A moment hierarchy for spins 1 on a cage of 18 corner-sharing triangles

All 27 sites have spin s = 1. H = Σ J Sᵢ·Sⱼ over 54 bonds:
J = 1 on the path 1–2–…–27, 1–3, 1–18, 1–19, 2–21, 2–22, 3–5, 4–7, 4–8, 5–27, 6–10, 6–27, 7–10, 8–17, 9–11, 9–17, 11–13, 12–24, 12–25, 13–15, 14–23, 14–24, 15–20, 16–18, 16–20, 19–21, 22–26, 23–26, 25–27
It has 7.6×10¹² states and 12 site symmetries. Enclose its ground-state energy E₀.

Bounds are rounded outwards (lower ones down, upper ones up). Gaps and percentages come from the printed bounds.

Luttinger–Tisza. The matrix J has det(x − J) = x²(x + 2)¹⁰(x + 1)(x − 1)²(x − 2)²(x − 3)(x − 4)(x⁴ − 4x³ + 8x − 2)². Its lowest eigenvalue is −2 (10-fold), so J + μ ⪰ 0 for μ = 2. Then H + ½Σ μSᵢ² is a sum of squares, and E₀ ≥ −½Σ μ s(s+1) = −½(27×2×2) ≥ −54.000. With s² instead, unentangled states have ⟨H⟩ ≥ −27.000.

Or split H into solvable pieces and their symmetry images, and add up the minima. S(A) sums the spins on the sites A:
  0.5 S(1,2,3)² ≥ 0 [12 images]
  0.5 S(1,18,19)² ≥ 0; likewise S(4,7,8)², S(6,7,10)², S(12,24,25)², S(14,23,24)² and S(19,20,21)²
Subtract the squares' s(s+1) terms, 27×2 = 54. So E₀ ≥ −54.

Singlets on 1–18, 2–21, 4–7, 5–27, 6–10, 8–9, 11–12, 13–15, 14–23, 16–17, 19–20, 22–26, 24–25 give E₀ ≤ −13×2 = −26.

Matrix-product states of spin 0 keeping 10, 30, 100 and 300 multiplets (64 s) certify E₀ ≤ −36.973, −37.643, −38.616 and −38.750. From below, minimize ⟨H⟩ over moments that obey ⟨O†O⟩ ≥ 0 for O in a growing span of operators, and two commutator conditions that any ground state meets. Quadratics are Sᵢ·Sⱼ, Sᵢ×Sⱼ and the symmetric traceless tensors SᵢᵃSⱼᵇ (also with i = j). Gaps are relative to the best trial energy, −38.750:
  the identity and the 27 spins, which is Luttinger–Tisza with the best μ (39 moments, <0.1 s): E₀ ≥ −54.000, gap 39%
  + quadratics on the 54 bonds (560 moments, 0.6 s): E₀ ≥ −43.089, gap 11%
  + ⟨[H, Sᵢ·Sⱼ×Sₖ]⟩ = 0 on connected sites, where it needs no new moments (560 moments, 0.4 s): no gain at this precision
  + ⟨[O†, [H, O]]⟩ ≥ 0 on bonds (560 moments, 0.6 s): E₀ ≥ −42.346, gap 9.3%
So −1.5684 ≤ E₀/27 ≤ −1.4351. Entanglement gains at least −27 + 38.75 = 11.75, and the enclosure's width, 3.596, is 31% of that.

The quadratics gain 10.911 in reaching −43.089. That bound falls to −43.366 (3% of the gain lost) without Sᵢ·Sⱼ, falls to −51.822 (80% of the gain lost) without Sᵢ×Sⱼ and barely changes without the tensors.

Uncertified mean ⟨Sᵢ·Sⱼ⟩ in the last relaxation (trial state in brackets), for 102 of the 351 pairs:
  distance 1: −0.832 (−0.743) on 12 pairs like 1–2, −0.750 (−0.701) on 12 pairs like 1–3, −0.750 (−0.703) on 6 pairs like 1–18, −0.809 (−0.735) on 12 pairs like 1–19, −0.763 (−0.699) on 12 pairs like 2–3
  distance 2: 0.330 (0.302) on 6 pairs like 1–4, 0.181 (0.123) on 12 pairs like 1–5
  distance 3: −0.059 (0.098) on 12 pairs like 1–6
  distance 4: 0.079 (−0.101) on 12 pairs like 1–10
  distance 5: −0.077 (−0.107) on 6 pairs like 1–12
The pieces' gap of 39% arises as the trial state's unrounded correlations give 0.5 S(1,2,3)² ≈ 0.86 against 0 and 0.5 S(1,18,19)² ≈ 0.83 against 0.

With ⟨H⟩ at most the trial energy, quadratics and commutators certify that in any ground state ⟨Sᵢ·Sⱼ⟩, averaged over the 12 pairs like 2–3, is in [−1.378, 0.29], which leaves its sign open. Likewise S(S+1) ≤ 56.5, so the total spin is at most 7.